Ising model on the body-centred tetragonal lattice: how to share the energy among clusters

The infinite body-centred tetragonal lattice consists of the integer points (x, y, z) with all three coordinates even or all odd, with metric R² = x² + y² + 3z². Each site has a spin σ = ±1, and H = Σ J σᵢσⱼ − Σ h σᵢ, counting each pair once, with couplings labelled by symmetry class.

class | R² | example | pairs per site
1 | 4 | (0,0,0) to (2,0,0) | 2
2 | 5 | (0,0,0) to (1,1,1) | 4
3 | 8 | (0,0,0) to (2,2,0) | 2
4 | 12 | (0,0,0) to (0,0,2) | 1

Bound the ground-state energy per site, E₀, for (J₁, J₂, J₃, J₄, h) = (6, 4, 3, 1, 12), (6, −5, 4, 4, 15) and (−6, 2, 4, 5, 27).

With spatial averages M = ⟨σ⟩ and C = ⟨σᵢσⱼ⟩, the energy per site is E = 2J₁C₁ + 4J₂C₂ + 2J₃C₃ + J₄C₄ − hM. If a cluster's energy ε averages to E over its symmetry images, then E₀ ≥ min ε. Equal shares divide each coefficient by the number of such terms in the cluster. Optimized shares, from a linear program, move weight between terms that are congruent under the lattice's symmetries. Consistent marginals also allow differences of congruent products that are not in H, which average to zero too. Every bound is checked exactly on all states. The clusters need not be nested, and a site's letter also stands for its value.

sites | cluster | terms in M, C₁, C₂, C₃, C₄ | states up to symmetry
6 | a (1,1,−1), b (0,0,0), c (2,0,0), d (0,2,0), e (2,2,0), f (1,1,1) | 6, 4, 8, 2, 1 | 18
9 | a (0,0,0), b (2,0,0), c (0,2,0), d (2,2,0), e (1,1,1), f (0,0,2), g (2,0,2), k (0,2,2), l (2,2,2) | 9, 8, 8, 4, 4 | 68
12 | a (0,0,0), b (2,0,0), c (0,2,0), d (2,2,0), e (1,−1,1), f (−1,1,1), g (3,1,1), k (1,3,1), l (0,0,2), m (2,0,2), o (0,2,2), p (2,2,2) | 12, 8, 16, 8, 4 | 354
13 | a (0,0,0), b (2,0,0), c (0,2,0), d (2,2,0), e (1,−1,1), f (−1,1,1), g (1,1,1), k (3,1,1), l (1,3,1), m (0,0,2), o (2,0,2), p (0,2,2), r (2,2,2) | 13, 12, 24, 8, 4 | 708

The 6-site cluster can be checked by hand. The table below lists its states up to symmetry, with their sums of the terms in M, C₁, C₂, C₃, C₄, and their energies.
For (6, 4, 3, 1, 12), equal shares for (M, C₁, C₂, C₃, C₄) are (−2, 3, 2, 3, 1), which gives ε₁ ≥ −9. Adding (2/5)(a + f) − (1/5)(b + c + d + e), which averages to 0, gives ε₁′ ≥ −41/5.
For (6, −5, 4, 4, 15), equal shares are (−5/2, 3, −5/2, 4, 4), which gives ε₂ ≥ −16. Adding (7/2)(a + f) − (7/4)(b + c + d + e), which averages to 0, gives ε₂′ ≥ −25/2.
For (−6, 2, 4, 5, 27), equal shares are (−9/2, −3, 1, 4, 5), which gives ε₃ ≥ −27. Adding −(15/4)(a + f) + (15/8)(b + c + d + e), which averages to 0, gives ε₃′ ≥ −39/2.

abcdef | sums of its terms | ε₁ | 5ε₁′ | 2ε₂ | 2ε₂′ | 2ε₃ | 4ε₃′
++++++ | 6, 4, 8, 2, 1 | 23 | 115 | −22 | −22 | −36 | −72
+++++− | 4, 4, 0, 2, −1 | 9 | 41 | 12 | −2 | −54 | −78
++++−+ | 4, 0, 4, 0, 1 | 1 | 7 | −32 | −25 | −18 | −51
++++−− | 2, 0, 0, 0, −1 | −5 | −27 | −18 | −25 | −28 | −41
+++−−+ | 2, 0, 0, −2, 1 | −9 | −41 | −18 | −4 | −24 | −78
+++−−− | 0, 0, 0, −2, −1 | −7 | −35 | −24 | −24 | −26 | −52
++−−++ | 2, −4, 0, 2, 1 | −9 | −41 | −10 | 4 | 32 | 34
++−−+− | 0, −4, 0, 2, −1 | −7 | −35 | −16 | −16 | 30 | 60
++−−−+ | 0, 0, −4, 0, 1 | −7 | −29 | 28 | 49 | 2 | −41
++−−−− | −2, 0, 0, 0, −1 | 3 | 17 | 2 | 9 | 8 | 1
+−−−−+ | −2, 4, −8, 2, 1 | 7 | 43 | 98 | 126 | 4 | −52
+−−−−− | −4, 4, 0, 2, −1 | 25 | 129 | 52 | 66 | 18 | 6
−++++− | 2, 4, −8, 2, 1 | −1 | −13 | 78 | 50 | −32 | −4
−+++−− | 0, 0, −4, 0, 1 | −7 | −41 | 28 | 7 | 2 | 49
−++−−− | −2, 0, 0, −2, 1 | −1 | −9 | 2 | −12 | 12 | 54
−+−−+− | −2, −4, 0, 2, 1 | −1 | −9 | 10 | −4 | 68 | 166
−+−−−− | −4, 0, 4, 0, 1 | 17 | 83 | 8 | 1 | 54 | 123
−−−−−− | −6, 4, 8, 2, 1 | 47 | 235 | 38 | 38 | 72 | 144

For (6, 4, 3, 1, 12), take σ = −1 only where 2x + y ≡ 0, 2 mod 5 (5-site cell). Its moments (M, C₁, C₂, C₃, C₄) are (1/5, −1/5, −1/5, −1/5, 1), so E₀ ≤ −41/5. The table gives a lowest state of each cluster under equal shares, and its lower bounds. Gaps, in brackets, are relative to the ordering energy (a uniformly random configuration’s energy minus this one’s), 41/5. An entry “same” repeats the bound to its left.

sites | lowest state | equal | optimized | marginals
6 | +++−−+ | −9 (9.8%) | −41/5 | same
9 | +++−−++−+ | −12 (46%) | −49/5 (20%) | same
12 | +−−++−−+−++− | −13 (59%) | −59/5 (44%) | −35/3 (42%)
13 | ++−−−+−++++−− | −400/39 (25%) | −47/5 (15%) | same

So E₀ = −41/5. On 6 sites equal shares pick +++−−+, which, averaged over the cluster's symmetries, gives ⟨b⟩ = 0 but ⟨a⟩ = 1, although these are congruent. On 12 sites optimized shares still allow +++−−−+++++− (2/5), ++−−−+++++−− (2/5) and +−−++−−+−++− (1/5), which give ⟨aeg⟩ = 1/5 but ⟨ade⟩ = −1/5.

For (6, −5, 4, 4, 15), take σ = −1 only at (0,0,0), with periods (1,1,1), (3,−1,−1), (−1,3,−1) (4-site cell). Its moments are (1/2, 0, 1/4, 0, 0), so E₀ ≤ −25/2. Gaps, in brackets, are relative to the ordering energy, 25/2.

sites | lowest state | equal | optimized | marginals
6 | ++++−+ | −16 (28%) | −25/2 | same
9 | +++−+++−+ | −55/3 (47%) | −47/3 (25%) | same
12 | +++−+++−++−+ | −35/2 (40%) | same | same
13 | +++−++++−++−+ | −209/13 (29%) | −97/7 (11%) | −113/9 (0.44%)

So E₀ = −25/2. On 13 sites optimized shares still allow +++−++++−++−+ (3/7), +++−++−++++−+ (1/7), +++−+−+−+++−+ (2/7), ++−−++−++−−++ (1/14) and ++−−+−−−+−−++ (1/14), which give ⟨aefg⟩ = 0 but ⟨abcg⟩ = −2/7.

For (−6, 2, 4, 5, 27), take σ = −1 only at (0,0,0), with periods (0,2,0), (4,0,0), (2,0,2) (4-site cell). Its moments are (1/2, 1/2, 0, 0, 0), so E₀ ≤ −39/2. Gaps, in brackets, are relative to the ordering energy, 39/2. Consistent marginals gain nothing over optimized shares on these clusters.

sites | lowest state | equal | optimized
6 | +++++− | −27 (38%) | −39/2
9 | ++++−++++ | −28 (44%) | −20 (2.6%)
12 | +++++−−+++++ | −25 (28%) | −39/2
13 | +++++−−−+++++ | −788/39 (3.6%) | −39/2

So E₀ = −39/2.

The linear programs for the two largest clusters took 0.1 s on 12 sites and 0.3 s on 13 sites.